The Hartree–Fock weight in CAs, from energy moments

CAs has a bond of 1.67 Å, with z pointing from C to As. Ĥ is the Coulomb Hamiltonian of 9 electrons (30 more are frozen) in 8 orbitals: 8σ² 9σ² 4π⁴ 10σ¹ of Hartree–Fock (ROHF) in cc-pVTZ, and the 3 virtual combinations closest to the STO-3G space. Its rounded integrals define a finite-basis problem, not the continuum one. Energies are in mEh, with totals counted from E(ROHF) = −2271.959 Eh. The spin-averaged Fock levels are 8σ −929 (51% on C), 9σ −560 (79% on As), 4π −371 (53% on As), 10σ −241 (87% on C), 5π 145 (53% on C) and 11σ 526 (60% on As). Percentages are uncertified weights of orbitals on atoms and, below, of vectors in excitations i → a of the ROHF determinant (only the largest are listed).

ψ is the lowest of 616 ²A₁ states (in C₂v), with energy E₀. Bound w = |⟨Φ|ψ⟩|², for the ROHF determinant Φ, from its Lanczos coefficients a_k (diagonal) and b_k, which encode its energy moments, and a sharp floor under the second level. Bounds are rounded outwards. Widths are taken from the printed bounds; other table entries, intermediate steps and diagnostics use unrounded values.

As exceptions, (V/D)², the share of the variance and the share of the slack come from the printed numbers.

The second ²A₁ level (49% 4π → 5π), rounded down, is β = 48. A verified Cholesky factorization of Ĥ − β plus a rank-one term proves that only ψ lies below it (this step needs the whole matrix, and is not timed below). So w is Φ's whole weight below 48. These are the heaviest excitations in ψ, each with the norm V and mean energy D of its part of ĤΦ, and the first-order weight (V/D)² (all uncertified):
excitation | coupling V | energy D | (V/D)² | weight in ψ
4π² → 5π² | 241 | 854 | 0.080 | 0.066
4π → 5π | 30 | 155 | 0.037 | 0.024
9σ 4π → 10σ 5π | 94 | 861 | 0.012 | 0.011
8σ 4π → 5π 11σ | 143 | 1595 | 0.0080 | 0.0064
9σ² → 5π² | 77 | 970 | 0.0063 | 0.0044

Their V² make up 67% of the variance, b₁² = 374.28². With a₁ = 0, Cantelli's inequality gives w ≥ 48²/(48² + 374.28²) ≈ 0.016. Next, a₂ = 1390.55, so the Ritz values are 695.275 ∓ √(695.275² + 374.28²) = −94.34 and 1484.89. As E₀ is below the first, averaging (Ĥ − 1484.89)² in Φ gives w ≤ (374.28² + 1484.89²)/1579.23² ≈ 0.941 (Gauss). For the other side, the pivots of the Lanczos matrix minus β start from d₁ = −48, with d₂ = 1390.55 − 48 + 374.28²/48 = 4261.0. Closing the chain with a* = β + b₂²/d₂ = 48 + 726.04²/4261.0 = 171.7 makes β an eigenvalue, with the levels −279.4, 48 and 1793.7 (Gauss–Radau) and the lowest eigenvector (1, −0.7465, 1.2014). No spectrum with these moments has less weight below β (Chebyshev–Markov–Stieltjes), so w ≥ 1/(1 + 0.7465² + 1.2014²) ≈ 0.333.

Repeating this for 10 steps (2 ms to find a_k and b_k), the lowest levels also enclose E₀ (Lehmann, Ritz). The last column uses the uncertified w = 0.8606:
k | a_k | b_k | d_k | a* | E₀ ≥ | E₀ ≤ | w ≥ | w ≤ | width/(1 − w)
1 | 0 | 374 | −48 | −2871 | −2918.6 | 0 | 0.016 | 1 | 7.1
2 | 1391 | 726 | 4261 | 172 | −279.4 | −94.3 | 0.333 | 0.941 | 4.4
3 | 2073 | 1015 | 1901 | 590 | −153.1 | −111.1 | 0.655 | 0.911 | 1.8
4 | 2198 | 1212 | 1608 | 961 | −131.4 | −116.2 | 0.777 | 0.896 | 0.85
5 | 2365 | 1279 | 1404 | 1213 | −125.7 | −118.8 | 0.820 | 0.885 | 0.47
6 | 2484 | 1184 | 1270 | 1152 | −123.5 | −120.3 | 0.840 | 0.875 | 0.25
7 | 2319 | 1073 | 1166 | 1036 | −122.6 | −121.2 | 0.849 | 0.868 | 0.14
8 | 2524 | 1382 | 1489 | 1330 | −122.20 | −121.51 | 0.854 | 0.865 | 0.079
9 | 3150 | 1347 | 1820 | 1046 | −121.95 | −121.65 | 0.8582 | 0.8632 | 0.036
10 | 2247 | 1145 | 1201 | 1138 | −121.86 | −121.72 | 0.8597 | 0.8622 | 0.018

At k = 3, 80% of the slack is in the lower bound, whose spectrum puts 0.28 at 48. The true second level has 0.0089, and the heaviest excited levels have 0.0089 at 49 (49% 4π → 5π), 0.020 at 119 (43% 4π → 5π) and 0.021 at 240 (51% 4π² → 5π²), uncertified. Lowering β to −37 or −88 would leave w ≥ 0.329 or 0.032. Knowing E₀ = −121.81 would give Eckart's w ≥ 48/169.81 ≈ 0.282, and Gordon's w ≤ 1/(1 + (121.81/374.28)²) ≈ 0.905, and then [0.761, 0.884] at k = 2, [0.831, 0.873] at k = 3 and [0.848, 0.867] at k = 4.

Varying C–As, with new orbitals each time:
C–As | b₁ | a₂ | b₂ | β | w ≥ (Cantelli) | w at k = 2 | w later | heaviest excitation
1.50 Å | 360 | 1495 | 739 | 89 | 0.057 | [0.465, 0.951] | [0.8872, 0.8922] at k = 8 | 5.0% 4π² → 5π²
1.67 Å | 374 | 1391 | 726 | 48 | 0.016 | [0.333, 0.941] | [0.8582, 0.8632] at k = 9 | 6.6% 4π² → 5π²
2.00 Å | 385 | 1195 | 715 | −38 | none | [0.077, 0.921] | [0.7836, 0.7875] at k = 12 | 9.9% 4π² → 5π²
2.30 Å | 363 | 1027 | 704 | −93 | none | [0.001, 0.909] | [0.6795, 0.6836] at k = 14 | 12% 4π² → 5π²
2.70 Å | 304 | 858 | 670 | −136 | none | [0, 0.908] | [0.4330, 0.4398] at k = 20 | 13% 4π 10σ → 5π 11σ

So w falls at each step from 1.50 Å to 2.70 Å.